Three protons and four neutrons in the 0f7/2 shell with an attraction in J = 7 pairs alone: bounds on the lowest T = 1/2 level

Three protons and four neutrons occupy one j = 7/2 orbit, a finite basis of 16 states. In MeV,
H = −n₇,
where n_J counts the pairs of angular momentum J = 0, …, 7 (isospin 1 for even J, 0 for odd). The lowest level thus has as many J = 7 pairs as its quantum numbers permit. Bound E, the lowest of the 180 levels with isospin T = 1/2 and any total spin I.

Bounds are rounded outwards (lower ones down, upper ones up), and the certificate's collected terms down. Gaps and percentages come from the printed numbers.

⟨H⟩ depends only on the mean n_J ≥ 0, so minimizing it under any conditions that every state obeys bounds E from below. There are 7·6/2 = 21 pairs, so E ≥ 21·(−1) = −21. Written as a sum over pairs, T² fixes Y = n₀ + n₂ + n₄ + n₆ at T(T + 1)/2 + 3·7·5/8 = 27/2. These sum rules give −7.50, at n₀ = 27/2 and n₇ = 15/2.

The square of the rank-k multipole operator (k = 1, …, 7) can't be negative. Recoupled into pairs, it is G_k = 7 + 2 Σ R_k(J) n_J ≥ 0, with R_k(J) = −8(−1)^J{7/2 7/2 J; 7/2 7/2 k} (a 6j symbol). The isovector one (k ≥ 1) is G′_k = 21 + 2 (Σ_(J even) − 3 Σ_(J odd)) R_k(J) n_J ≥ 0. The SO(5) quasi-spin Casimir gives n₀ = [(7 − v)(15 − v)/4 + t(t + 1) − 3/4]/8 at seniority v and reduced isospin t. State counting allows (v, t) = (1, 1/2), (3, 3/2), (3, 1/2), (5, 3/2), (5, 1/2) and (7, 1/2), with n₀ = 21/8, 15/8, 3/2, 1, 5/8 and 0, so n₀ ≤ 21/8.

Of these 15 inequalities the minimum violates nine. Each step imposes the violated one that raises the bound most. Only the closest runners-up are named, and bounds come from the unrounded minima.
1. G′₁ = 21 − (126 n₀ − 354 n₁ + 102 n₂ − 234 n₃ + 46 n₄ − 18 n₅ − 42 n₆ + 294 n₇)/63 is −41 there. Imposing G′₁ ≥ 0 gives E ≥ −7.02, at n₁ = 35/72, n₆ = 27/2 and n₇ = 505/72. In its place, G₁ (which was −8.3) would give no gain, G₃ (which was −17) would give no gain and G₅ (which was −20) would give no gain.
2. G′₂ = 21 + (210 n₀ − 510 n₁ + 98 n₂ − 30 n₃ − 70 n₄ + 330 n₅ − 70 n₆ − 294 n₇)/105 is −10 there. Imposing G′₂ ≥ 0 gives E ≥ −6.22, at n₀ ≈ 2.16, n₃ ≈ 1.28, n₆ ≈ 11.34 and n₇ ≈ 6.22. In its place, G₃ (which was −4.5) would give −6.65, G₄ (which was −0.65) would give −6.96 and G′₃ (which was −0.030) would give −7.02.
3. G₃ = 7 − (462 n₀ + 286 n₁ + 22 n₂ − 186 n₃ − 202 n₄ + 6 n₅ + 238 n₆ − 98 n₇)/231 is −5.3 there. Imposing G₃ ≥ 0 gives E ≥ −6.01, at n₂ ≈ 3.27, n₃ ≈ 1.50, n₄ ≈ 0.0511, n₆ ≈ 10.18 and n₇ ≈ 6.00. In its place, G′₃ (which was −6.0) would give −6.18.
4. G₄ = 7 + (1386 n₀ + 506 n₁ − 462 n₂ − 606 n₃ + 154 n₄ + 618 n₅ − 462 n₆ + 98 n₇)/693 is −2.42 there. Imposing G₄ ≥ 0 gives E ≥ −5.97, at n₀ ≈ 0.633, n₂ ≈ 2.15, n₃ ≈ 1.54, n₄ ≈ 0.915, n₆ ≈ 9.80 and n₇ ≈ 5.96. In its place, G′₃ (which was −1.0) would give −5.99.
5. G′₃ = 21 − (462 n₀ − 858 n₁ + 22 n₂ + 558 n₃ − 202 n₄ − 18 n₅ + 238 n₆ + 294 n₇)/231 is −1.07 there. Imposing G′₃ ≥ 0 gives E ≥ −5.97, at n₀ ≈ 0.374, n₂ ≈ 1.89, n₃ ≈ 1.22, n₄ ≈ 1.05, n₅ ≈ 0.322, n₆ ≈ 10.18 and n₇ ≈ 5.96.
Now all 15 hold. For a certificate, subtract the conditions with rounded multipliers, collect terms, and give all 21 pairs the lowest coefficient:
H ≥ H − 0.0904 G′₁ − 0.0949 G′₂ − 0.0574 G₃ − 0.0167 G₄ − 0.00104 G′₃ − 0.412 (Y − 27/2)
≥ 1.1301 − 0.3376 n₀ + 0.0079 n₁ − 0.3376 n₂ − 0.3378 n₃ − 0.3376 n₄ − 0.3376 n₅ − 0.3377 n₆ − 0.3379 n₇
≥ 1.1301 − 21·0.3379 ≥ −5.97.
Leaving out one group at a time, the linear program falls to −7.50 without the G′_k, to −6.18 without the odd-rank G_k and to −5.99 without the even-rank G_k, and can spare seniority.

Trial states in this sector bound E from above. The one of seniority 1, with n_J ≈ 2.63, 0.63, 2.01, 1.46, 3.63, 2.29, 5.24, 3.13, gives E ≤ −3.12. The best T = 1/2 vector in 313 determinants (30 ms), with n_J ≈ 0, 0, 0.71, 0.58, 3.54, 1.97, 9.25, 4.96, gives E ≤ −4.956. The best vector's excess of 1.014 MeV over −5.97 comes from the certificate's terms (multiplier times value in the unrounded state), led by 0.0949·5.29 for G′₂ (50%), 0.0904·3.00 for G′₁ (27%), 0.0574·3.01 for G₃ (17%) and 0.0167·3.10 for G₄ (5%).

For O of the form a†a†a† (T1) or a†a†a (T2), the three-body terms of O†O + OO† ≥ 0 cancel, which leaves 37 matrix conditions on the n_J, of size ≤ 8. Step 5 violates 19, above all T2 at rank 3/2 and isospin 1/2. That one implies 71 n₀ + 3 n₁ + 11 n₂ − 29 n₃ + 50 n₄ + 162 n₅ − 37 n₆ − 22 n₇ ≥ 0, where step 5 has −391, and this cut alone gives −5.62. With all 37, a minimum (uncertified) has n_J ≈ 0.01, 0.01, 0.69, 0.56, 3.48, 1.90, 9.33, 5.04.
conditions | E ≥ | gap | time
sum rules | −7.50 | 139% | <1 ms
linear program | −5.97 | 55% | 2 ms
+ T1 | −5.48 | 29% | 30 ms
+ T2 | −5.039 | 4.5% | 70 ms
Gaps to the upper bound are shares of the 1.831 MeV of binding below −3.125, the mean energy of all T = 1/2 states. So −5.039 ≤ E ≤ −4.956 MeV, with the lower bound from the T2 row, whose own certificate isn't printed.

With three protons, other numbers of neutrons and the least isospin that each allows, the two lower bounds and the upper one are:
neutrons | levels | linear program | + T1, T2 | E ≤
2 | 82 | −4.00 | −3.28 | −3.17
3 | 90 | −5.15 | −4.26 | −4.24
4 | 180 | −5.97 | −5.04 | −4.95
5 | 184 | −6.70 | −5.58 | −5.35
6 | 111 | −7.22 | −6.01 | −5.54
The second difference E(3) + E(5) − 2E(4) is therefore between 0.06 and 0.49 MeV. So E(4) lies below the mean of its neighbours.